Local energies of the spin-1 Ising bond-alternating chain with single-ion anisotropy and a field along x

Each cell n ∈ ℤ has spins aₙ and bₙ of length 1 (ħ = 1), and

H = Σₙ [−aᶻₙbᶻₙ − 2 bᶻₙaᶻₙ₊₁ + 2 [(aᶻₙ)² + (bᶻₙ)²] − 1.5 (aˣₙ + bˣₙ)].

Bound the ground-state energy per cell, e, by Barta's inequality with Jastrow functions.

Bounds are rounded outwards (lower ones down, upper ones and ⟨H⟩ up), but values after ≈ are rounded to the nearest. Gaps come from the printed bounds.

No off-diagonal element in the z basis is positive. The ground state is then nonnegative, so for any ψ > 0, e is an average of the local energy Hψ/ψ per cell over configurations, and at least its minimum. For spins of length s and z component m, put ψ = φ Π √binomial(2s, s + m). A step from m to m ± 1 then contributes s ∓ m in place of a square root. A pattern lists the sites in the order a₁, b₁, a₂, … and repeats. In patterns, +, 0 and − are m = 1, 0 and −1.

For φ = 1 the local energy is −2 on ++, −1 on +0, 4 on +−, −3 on 00 and −1.5 on +++0, and a search of all patterns finds nothing lower than −3.

For φ = Πₙ u^((aᶻₙ)² + (bᶻₙ)²), lowering aᶻₙ multiplies φ by u^(−2aᶻₙ + 1); lowering bᶻₙ, by u^(−2bᶻₙ + 1) (with the values before the move).

pattern | local energy | at u = 6/7
++ | 1 − 3u⁻¹ | −2.5000
+0 | 2 − 1.5(u⁻¹ + u) | −1.0357
+− | 7 − 3u⁻¹ | 3.5000
00 | −3u | −2.5714
+00+ | 1 − 1.5(u⁻¹ + u) | −2.0357

Each piece of the local energy depends on at most two consecutive spins, so a configuration is a path through overlapping words, and the lowest is a cycle. The table shows a few, including the lowest from a search of them all, the pattern 00, so e ≥ −18/7 ≈ −2.5714.

For φ = Πₙ u^((aᶻₙ)² + (bᶻₙ)²) v^(aᶻₙbᶻₙ) w^(bᶻₙaᶻₙ₊₁), lowering aᶻₙ multiplies φ by u^(−2aᶻₙ + 1) v^(−bᶻₙ) w^(−bᶻₙ₋₁); lowering bᶻₙ, by u^(−2bᶻₙ + 1) v^(−aᶻₙ) w^(−aᶻₙ₊₁).

pattern | local energy | at u = 3/5, v = 5/4, w = 7/5
++ | 1 − 3u⁻¹v⁻¹w⁻¹ | −1.8571
+0 | 2 − 1.5u⁻¹ − 0.75(uv⁻¹w⁻¹ + uvw) | −1.5446
+− | 7 − 3u⁻¹vw | −1.7500
00 | −3u | −1.8000
+−−+ | 3 − 3u⁻¹vw⁻¹ | −1.4643

With words of three spins, the search finds no cycle below the pattern ++, so e ≥ −13/7 ≈ −1.8571.

A matrix-product state of bond dimension 16 gives e ≤ −1.6583. Each row below optimizes one factor for every product of z components of its type and of even degree. Distances count places in the order above. The factors printed above were simplified, so a row of the same type can do better. A gap is the distance to −1.6583 as a fraction of that bound's depth below the infinite-temperature energy of 8/3.

products | factors | e ≥ | gap | some lowest patterns | ⟨H⟩ in ψ | time
one site | 2 | −2.542 | 20% | ++, 00 | −1.287 | 0.01 s
pairs, distance ≤ 1 | 4 | −1.810 | 3.5% | ++, 00, −+ | −1.646 | 0.01 s
pairs, distance ≤ 2 | 6 | −1.741 | 1.9% | ++, 00, −− | −1.6559 | 0.01 s
pairs, distance ≤ 3 | 8 | −1.729 | 1.6% | ++, 00, −− | −1.6565 | 0.06 s
pairs, distance ≤ 4 | 10 | −1.725 | 1.5% | ++, 00, −− | not computed | 0.4 s
degree ≤ 4, distance ≤ 1 | 6 | −1.714 | 1.3% | ++, 0+, 00 | −1.6544 | 0.02 s
degree ≤ 4, distance ≤ 2 | 16 | −1.6662 | 0.18% | ++, 00, −− | −1.65830 | 0.07 s

So local energies and that state give −1.6662 ≤ e ≤ −1.6583. The lower bound comes from the optimized factors of the row “degree ≤ 4, distance ≤ 2”, by a separate certificate that is not printed. For comparison, locally translation-invariant density matrices on four spins give e ≥ −1.6597 (0.07 s), a gap of 0.0014, which is 5.6 times narrower than the 0.0079 of local energies. Altogether, with those density matrices, −1.6597 ≤ e ≤ −1.6583.